Half molecule, half atom: a lower bound for (p, p, K⁻)

With rounded mass ratios and Coulomb forces alone, (p, p, K⁻) has masses 15/8, 15/8 and 1 and charges 1, 1 and −1. In the 3D continuum (ħ = 1),
H = 4p₁²/15 + 4p₂²/15 + p₃²/2 + 1/r₁₂ − 1/r₁₃ − 1/r₂₃.
E is the bottom of the spectrum at zero total momentum, with no exchange symmetry imposed.

Final and intermediate bounds are rounded outwards (lower ones down, upper ones up), with their coefficients and those of P rounded in the safe direction. Gaps come from the printed bounds.

1. The split. H is the sum of a molecule with 1 and 2 fixed and an atom with 3 fixed, so E is at least the sum of their lowest energies:
H′ = p₃²/2 + 0.66(1.05/r₁₂ − 1/r₁₃ − 1/r₂₃),
H″ = 4p₁²/15 + 4p₂²/15 + 0.307/r₁₂ − 0.34/r₁₃ − 0.34/r₂₃.
By scaling, H′ is at least 0.66² times the least value of ε + 1.05/R, where ε is the lowest level of h = −∇²/2 − 1/r₁ − 1/r₂ with centres R apart.

2. The molecule at a few distances. Put ξ = (r₁ + r₂)/R, η = (r₂ − r₁)/R, x = η² and ψ = (ξ + c)^σ·e^(−pξ)P(x), with σ = 2R/(2p) − 1. Then hψ/ψ + 2p²/R² = (GP/P − f)/(2r₁r₂), where y = 1/(ξ + c),
f = σ[2pc + σ + 1 − 2(p(c² − 1) + cσ)y + (σ − 1)(c² − 1)y²] and GP = (1 − x)(p²P − 2P′ − 4xP″) + 4xP′.
By Barta's inequality, P > 0 and GP ≥ P·max f prove that h is at least −2p²/R². P comes from the power series, and a polynomial is nonnegative on [0, 1] if its coefficients' running sums are.
R = 1.4, p = 1.14: σ = 2.8/2.28 − 1 ≈ 0.22807, and c = 0.9 gives f ≤ 0.749 + 0.006y + 0.034y² ≤ 0.762 for 0 < y ≤ 1/1.9. P = 1 + 0.26x has GP − 0.762P = 0.0176 + 0.400176x − 0.337896x² ≥ 0. So R²ε ≥ −2.5992.
R = 3.8, p = 2.43: σ = 7.6/4.86 − 1 ≈ 0.56379, and c = 0.895 gives f ≤ 3.334 − 0.023y + 0.049y² ≤ 3.336 for 0 < y ≤ 1/1.895. P = 1 + 1.284x + 0.424x² + 0.066x³ has GP − 3.336P = 0.0009 + 0.0095676x + 0.007322x² + 0.4378698x³ − 0.3897234x⁴ ≥ 0. So R²ε ≥ −11.8098.
R = 9, p = 4.99: σ = 18/9.98 − 1 ≈ 0.80361, and c = 0.92 gives f ≤ 8.828 + 0.044y + 0.025y² ≤ 8.858 for 0 < y ≤ 1/1.92. P = 1 + 8.021x + 12.65x² + 8.543x³ + 3.23x⁴ + 0.796x⁵ has GP − 8.858P = 0.0001 + 0.0995841x − 0.0811371x² − 0.0126047x³ + 0.0144287x⁴ + 19.9021886x⁵ − 19.8204796x⁶ ≥ 0. So R²ε ≥ −49.8002.

3. Between them. R²ε is concave, since in units of R the operator R²h is linear in R. So it lies above its chords, and for U = ε + 1.05/R:
R ≤ 0.75: the united atom gives R²ε ≥ −2R², and U ≥ −0.6.
0.75 to 1.4: R²ε ≥ 0.576 − 2.268R, so U ≥ 0.576/R² − 1.218/R ≥ −0.644, with the minimum at R ≈ 0.946.
1.4 to 3.8: R²ε ≥ 2.774 − 3.838R, so U ≥ 2.774/R² − 2.788/R ≥ −0.701, with the minimum at R ≈ 1.99.
3.8 to 9: R²ε ≥ 15.953 − 7.306R, so U ≥ 15.953/R² − 6.256/R ≥ −0.614, with the minimum at R ≈ 5.10.
R ≥ 9: ε rises with R (Lieb and Simon), so U ≥ −49.8002/9² ≥ −0.615.
So H′ ≥ −0.66²·0.701 ≥ −0.3054.

4. The atom. Without 0.307/r₁₂ the ground state is exp(−0.6375r₁₃ − 0.6375r₂₃), at −0.108375 − 0.108375 = −0.21675, and the next level is 0.08128125 higher. The bare ground state has ⟨r₁₂⟩ = 35/(16·0.6375) = 175/51, so by Cauchy–Schwarz 0.307/r₁₂ is at least 0.307/(175/51) times its projector. That lifts this one state and leaves the next level where it is.
H″ ≥ −0.21675 + min(0.307/(175/51), 0.08128125) = −867/6400 ≥ −0.1355. Together, E ≥ −0.3054 − 0.1355 = −0.4409.

5. Bazley's bound on the whole of H. With p₃² dropped, the bare state exp(−15r₁₃/8 − 15r₂₃/8) has ⟨r₁₂⟩ = 7/6, and the same projection gives E ≥ −15/8 + min(1/(7/6), 45/64) = −75/64 ≥ −1.1719.

6. A trial state. Any state's mean energy bounds E from above. Put r₁₂ = x + y, r₁₃ = x + z, r₂₃ = y + z, with volume r₁₂r₁₃r₂₃ dx dy dz. For the weight exp(−αx − βy − γz), let Π = αβγ. In units of 1/Π³, the overlap (the integral of 1) is 2(α + β + γ)(αβ + αγ + βγ) − 4Π, and the integral of 1/r₁₂ is 2α²β² + (α + β + γ)Π. By parts, ψ = e^(−F) has ⟨p²⟩ = ⟨∇²F⟩/2. Between two exponentials with exponents a, b and a′, b′ at a particle, its p² gives (a + b)(a′ + b′) − (ab′ + a′b)(1 − cos θ), with θ the angle there, and the integral of 1 − cos θ₁ is 4α²(β + γ). Take ψ = φ + χ, with φ = exp(−4r₁₃ − r₂₃) and χ = exp(−r₁₃ − 4r₂₃).
φ² has (α, β, γ) = (8, 2, 10), Π = 160 and overlap 2·20·116 − 4·160 = 4000. 1/r₁₂ gives 2·16² + 3200 = 3712, 1/r₁₃ gives 2·80² + 3200 = 16000 and 1/r₂₃ gives 2·20² + 3200 = 4000.
Then p₁² gives 4·16000 = 64000, p₂² gives 4000 and p₃² gives 4·16000 + 4000 = 68000. The kinetic energy is (4/15)·64000 + (4/15)·4000 + (1/2)·68000 = 156400/3 and the net attraction is −3712 + 16000 + 4000 = 16288.
φχ has (α, β, γ) = (5, 5, 10), Π = 250 and overlap 2·20·125 − 4·250 = 4000. 1/r₁₂ gives 2·25² + 5000 = 6250, 1/r₁₃ gives 2·50² + 5000 = 10000 and 1/r₂₃ gives 2·50² + 5000 = 10000. The three 1 − cos θ give 1500, 1500 and 4000.
Then p₁² gives 4·4000 = 16000, p₂² gives 4·4000 = 16000 and p₃² gives 25·4000 − 17·4000 = 32000. The kinetic energy is (4/15)·16000 + (4/15)·16000 + (1/2)·32000 = 73600/3 and the net attraction is −6250 + 10000 + 10000 = 13750.
χ² mirrors φ², so φχ counts with the relative weight (16/25)³ = 0.262144. The sums are about 5048.58 for the norm, 58564.6 for the kinetic energy and 19892.5 for the attraction.
Multiplying the exponents by λ gives ⟨H⟩ ≤ 11.601λ² − 3.9402λ. At λ ≈ 0.1698, E ≤ −3.9402²/(4·11.601) ≤ −0.3345.

Result: −0.4409 ≤ E ≤ −0.3345. Relative to the trial state's total binding, 0.3345, the gaps are 31.8% (molecule plus atom) and 250% (Bazley). A large basis gives −0.3446 (uncertified), 0.0963 above the lower bound and 0.0101 below the upper.